LiH₂⁴⁺ as a symmetric line: a lower bound from the local energy, built term by term

An electron moves around these fixed nuclei, with positions (x, y, z) in bohr:
  1: charge 3 at (0, 0, 0)
  2: charge 1 at (0, 0, 0.4)
  3: charge 1 at (0, 0, −0.4)
E is the ground-state energy. In atomic units, without the constant repulsion between the nuclei, H = −∇²/2 + V, where V is the sum over the nuclei of −(charge)/(distance from the nucleus). Write Δ for ∇².
A variational calculation with many Gaussians gives E ≈ −8.749 (computed). The task is to prove a lower bound without a basis set.

Terms that are alike share a coefficient, and are written as sums:
  Σ is over all the nuclei
  Σ_A is over nucleus 1
  Σ_B is over nuclei 2 and 3
  Σ_K is over the pairs (1, 2) and (1, 3), 0.40 apart
  Σ_L is over the pair (2, 3), 0.80 apart
  Σ_T is over the triple (1, 2, 3)
Inside a sum, a, b and d are the electron's distances from the first, second and third nucleus. So |∇a| = 1 and Δa = 2/a, and c = ∇a·∇b is the cosine of the angle between the directions to the two nuclei. Also r² = x² + y² + z².

The local energy of φ = exp(−S) is
  W = Hφ/φ = V + ΔS/2 − |∇S|²/2.
For any state ψ, integration by parts gives ⟨ψ|H − W|ψ⟩ = ∫|∇ψ − ψ∇φ/φ|²/2 ≥ 0, so E ≥ inf W (Barta's inequality). Here S must be finite inside the region. It may have cusps, but no kink across a surface, which would add a delta function to W. W is concave in the coefficients of S, so optimizing them is a convex problem with one constraint for each configuration, and only a few constraints are active. Adding a multiple of f to S changes W at the rate Δf/2 − ∇S·∇f. It can raise the best bound by at most its coefficient times the sum of these rates, weighted by the active constraints' Lagrange multipliers. Limits are for ε → 0⁺. Where W diverges, the constraint is that its leading coefficient is not negative, and the rates are those of that coefficient. The rates use the printed coefficients. Multipliers and optimized values are only computed. The multipliers add up to 1, apart from those where W diverges, and negligible ones are left out. “Proved” means that W ≥ the bound was verified for all configurations by interval arithmetic on boxes, with 1/r as a coordinate far away, and with each pole bounded through its coefficient. Proved bounds are rounded down, and the gaps and their percentages come from the bounds and E as printed.

Start with S = α Σ_A(a) + β Σ_B(a), a product of orbitals on all the nuclei. W's poles at the nuclei must not be negative, so α ≥ 3 and β ≥ 1. But far away all the ∇a are parallel, so |∇S|² tends to at least 25, and the best bound is only −25/2. S needs each cusp only near its own nucleus.

Each new term comes from a scan of simple ones, with additive constants sized from the variational calculation. Every candidate in turn is added, with all the coefficients roughly optimized, and one is picked by how close its bound comes to the computed E, with a penalty for a long formula. The other candidates shown are sampled afterwards, favouring those that gain, but leaving out any that beat it or nearly tie. Pairs of the candidates shown are tried too, though some may be skipped. A pair is kept only if it looks clearly better than those tried that include the term picked and have no tiny coefficient. The search also tries dropping a term that it added earlier. These tries are reported only when they are adopted.

Round 1. About 150 candidates are tried for a term γf, including these:
  f = Σ_A(ln(0.5 + a²)), Δf = Σ_A(6/(0.5 + a²) − 4a²/(0.5 + a²)²).
  f = Σ_K(ln(a² + b²)), Δf = Σ_K(12/(a² + b²) − 4a²/(a² + b²)² − 4b²/(a² + b²)² − 8abc/(a² + b²)²).
  f = ln(5 Σ_A(exp(−2.5a)) + Σ_B(exp(−2.5a))).
  f = Σ_L(1/(0.5 + ab)), Δf = Σ_L(−2a/(b(0.5 + ab)²) − 2b/(a(0.5 + ab)²) − 2c/(0.5 + ab)² + 2a²/(0.5 + ab)³ + 2b²/(0.5 + ab)³ + 4abc/(0.5 + ab)³).
  f = ln(Σ(1/(2 + a)²)), for which, with m for the sum, ∇m = Σ((−2/(2 + a)³)∇a), Δm = Σ(6/(2 + a)⁴ − 4/(a(2 + a)³)) and Δf = Δm/m − |∇m|²/m².
  f = Σ_L((a − b)²/(a + b)²), Δf = Σ_L(4(a − b)/(a(a + b)²) − 4(a − b)/(b(a + b)²) + 4(1 − c)/(a + b)² − 4(a − b)²/(a(a + b)³) − 4(a − b)²/(b(a + b)³) + 12(1 + c)(a − b)²/(a + b)⁴).
With all the coefficients optimized again:
  f | best γ | bound
  Σ_A(ln(0.5 + a²)) | no gain (meaning under about 1% of what is left to gain)
  Σ_K(ln(a² + b²)) | no gain
  ln(5 Σ_A(exp(−2.5a)) + Σ_B(exp(−2.5a))) | −0.89 | −8.88
  Σ_L(1/(0.5 + ab)) | −0.67 | −10.05
  ln(Σ(1/(2 + a)²)) | −2.9 | −9.39
  Σ_L((a − b)²/(a + b)²) | −0.44 | −11.02
Keep ln(5 Σ_A(exp(−2.5a)) + Σ_B(exp(−2.5a))), so that S = α Σ_A(a) + β Σ_B(a) + γ ln(5 Σ_A(exp(−2.5a)) + Σ_B(exp(−2.5a))).
With γ = −0.894, β = 0.31 and α = 1.055, E ≥ −8.879 is proved, which leaves a gap of 0.13 to the computed E.
At the optimum, the active constraints are:
  (1) (0.28, 0, 0), 0.28 from nucleus 1: multiplier 0.86
  (2) (0, 0, 0.56), 0.16 from nucleus 2: multiplier 0.14
  (3) (ε, 0, 0), on nucleus 1: εW → α − 2.18γ − 3 (to three digits), multiplier 0.22

Round 2. About 130 candidates are tried for a term δf, including these:
  f = Σ_L(ln(0.1 + ab)), Δf = Σ_L(2a/(b(0.1 + ab)) + 2b/(a(0.1 + ab)) + 2c/(0.1 + ab) − a²/(0.1 + ab)² − b²/(0.1 + ab)² − 2abc/(0.1 + ab)²).
  f = ln(0.03 Σ_A(exp(−3a)) + Σ_B(exp(−3a))).
  f = Σ_K((a − b)²), Δf = Σ_K(12 − 4a/b − 4b/a − 4c).
  f = Σ_T(1/(a + b + d)).
  f = ln(Σ(a)), for which, with m for the sum, ∇m = Σ((1)∇a), Δm = Σ(2/a) and Δf = Δm/m − |∇m|²/m².
  f = Σ_T(abd/(a + b + d)³).
  f = Σ_K(ln(a² + b²)).
With all the coefficients optimized again:
  f | rates at (1), (2), (3) | weighted sum | best δ | bound
  Σ_L(ln(0.1 + ab)) | −2.2, 1.2, 0 | −1.7 | −0.013 | −8.857
  ln(0.03 Σ_A(exp(−3a)) + Σ_B(exp(−3a))) | 2.8, −5.6, −0.14 | 1.6 | 0.0059 | −8.868
  Σ_K((a − b)²) | 1.7, −4.2, −1.6 | 0.52 | 0.013 | −8.871
  Σ_T(1/(a + b + d)) | 2.2, 2.8, −1.6 | 1.9 | 0.066 | −8.795
  ln(Σ(a)) | −1.3, −3.2, 1.2 | −1.3 | −0.10 | −8.771
  Σ_T(abd/(a + b + d)³) | −0.19, 0.047, 0.31 | −0.089 | −0.054 | −8.873
  Σ_K(ln(a² + b²)) | −5.5, −16, 0 | −7.0 | −0.010 | −8.822
Keep ln(Σ(a)), so that S = α Σ_A(a) + β Σ_B(a) + γ ln(5 Σ_A(exp(−2.5a)) + Σ_B(exp(−2.5a))) + δ ln(Σ(a)).
With δ = −0.104, γ = −0.95, β = 0.339 and α = 1.0655, E ≥ −8.772 is proved, which leaves a gap of 0.023.
At the optimum, the active constraints are:
  (1) (0.17, 0, 0.19), 0.25 from nucleus 1: multiplier 0.37
  (2) (0.36, 0, 0.4), 0.36 from nucleus 2: multiplier 0.3
  (3) (0, 0, 0.77), 0.37 from nucleus 2: multiplier 0.19
  (4) (0.12, 0, 0), 0.12 from nucleus 1: multiplier 0.14

Round 3. About 100 candidates are tried for a term ηf, including these:
  f = Σ_T(ln(a² + b² + d²)).
  f = z²/(0.5 + r²), Δf = 2/(0.5 + r²) − 14z²/(0.5 + r²)² + 8r²z²/(0.5 + r²)³.
  f = z²/(0.05 + r²), Δf = 2/(0.05 + r²) − 14z²/(0.05 + r²)² + 8r²z²/(0.05 + r²)³.
  f = z²/√(0.1 + r²), Δf = −7z²/((0.1 + r²)√(0.1 + r²)) + 3r²z²/((0.1 + r²)²√(0.1 + r²)) + 2/√(0.1 + r²).
  f = ln(Σ(1/(0.2 + a)⁴)), for which, with m for the sum, ∇m = Σ((−4/(0.2 + a)⁵)∇a), Δm = Σ(20/(0.2 + a)⁶ − 8/(a(0.2 + a)⁵)) and Δf = Δm/m − |∇m|²/m².
  f = Σ_B(a²/(0.3 + a)), Δf = Σ_B(6/(0.3 + a) − 6a/(0.3 + a)² + 2a²/(0.3 + a)³).
  f = Σ_K(1/(a + b)), Δf = Σ_K(−2/(a(a + b)²) − 2/(b(a + b)²) + 4(1 + c)/(a + b)³).
With all the coefficients optimized again:
  f | rates at (1), (2), (3), (4) | weighted sum | best η | bound
  Σ_T(ln(a² + b² + d²)) | 3.9, −6.0, −6.9, 16 | 0.57 | 0.0011 | −8.7708
  z²/(0.5 + r²) | −0.15, −1.6, −4.1, 1.9 | −1.0 | −0.017 | −8.7573
  z²/(0.05 + r²) | −6.6, −2.2, −3.9, 16 | −1.6 | −0.0020 | −8.7695
  z²/√(0.1 + r²) | −0.58, −1.7, −5.3, 3.0 | −1.3 | −0.014 | −8.7585
  ln(Σ(1/(0.2 + a)⁴)) | 13, 12, 15, −31 | 6.9 | 0.00081 | −8.7681
  Σ_B(a²/(0.3 + a)) | 2.5, −1.7, −3.7, 2.9 | 0.12 | 0.070 | −8.7633
  Σ_K(1/(a + b)) | 0.94, 10, 7.8, −13 | 3.0 | 0.00044 | −8.7705
Keep z²/(0.5 + r²), so that S = α Σ_A(a) + β Σ_B(a) + γ ln(5 Σ_A(exp(−2.5a)) + Σ_B(exp(−2.5a))) + δ ln(Σ(a)) + ηz²/(0.5 + r²).
With η = −0.017, δ = −0.11, γ = −0.9, β = 0.3473 and α = 1.1827, E ≥ −8.7577 is proved, which leaves a gap of 0.0087.

In all, S = 1.1827 Σ_A(a) + 0.3473 Σ_B(a) − 0.9 ln(5 Σ_A(exp(−2.5a)) + Σ_B(exp(−2.5a))) − 0.11 ln(Σ(a)) − 0.017z²/(0.5 + r²)
gives E ≥ −8.7577. The gap is 0.099% of the binding energy, −E.